Particular solutions in a convex triangle

The vertices are A(0, 0), B(5, 3) and C(1, 3), anticlockwise. Enclose the lowest eigenvalues of the continuum −∇² with hard walls.

Bounds are rounded outwards (lower ones down, upper ones up), and the relative error ε is rounded up.

In polar coordinates about a corner, with θ = 0 on the next side and continuous across the polygon, write [ν] = J_ν(2.17r) sin νθ. If ν is a multiple of 180°/angle, this vanishes on both adjacent sides. The sum u of the terms below solves −∇²u = 2.17²u exactly, and is fitted to be small on the walls. Every fit starts from an accurate finite-element estimate of the level.

corner | angle | terms | r, θ at (1.6, 2) | value there
A | 40.60° | none | 2.561, 20.4° | 0
B | 30.96° | none | 3.544, 16.4° | 0
C | 108.43° | 2.03[1.660] − 0.2[3.320] + 0.8[4.980] + 0.04[6.640] − 0.47[8.300] | 1.166, 49.4° | 0.999

side | u at its midpoint, corner by corner | proved bound on its size along the side
AB | −0.0048 | 0.014
BC | 0 | 7.9×10⁻¹⁴⁰
CA | 0 | 7.9×10⁻¹⁴⁰

On the disc of radius 0.85 about (1.6, 2), the angular mean of u is 0.999 J₀(2.17r), whose square integrates to 0.999²π×0.85²(J₀² + J₁²), with J₀ = 0.314 and J₁ = 0.582 at the rim. So ‖u‖ ≥ 0.995. Then ε = (wall maximum)√area/‖u‖ ≤ 0.014√6/0.995 ≤ 0.035, and Moler–Payne puts a level between 2.17²/(1 ± ε), in [4.54, 4.88]. It is λ₁, since finite elements prove λ₂ ≥ 8.41. Longer sums, with the wavenumber refitted, give:

terms | relative error ε | lower | upper | time
8 | 0.030 | 4.56 | 4.85 | 60 ms
16 | 3.7×10⁻⁵ | 4.69849 | 4.69885 | 80 ms
24 | 2.8×10⁻⁶ | 4.698659 | 4.698687 | 90 ms
32 | 3.5×10⁻⁷ | 4.6986713 | 4.6986747 | 0.2 s

With one corner left out and all 24 terms placed at the others, ε is 0.030 without C (ν = 1.660), 6.9×10⁻⁷ without B (ν = 5.813) and 4.7×10⁻⁷ without A (ν = 4.433).

Higher levels are enclosed in the same way, and numbered by finite-element bounds on their neighbours.

level | the one before ≤ | the next ≥ | ε, 32 terms | enclosure
2 | 4.70 | 11.7 | 1.7×10⁻⁶ | 8.471544 to 8.471574
3 | 8.48 | 14.7 | 5.2×10⁻⁶ | 11.88555 to 11.88569
4 | 11.9 | 16.5 | 1.8×10⁻⁷ | 14.8850995 to 14.8851049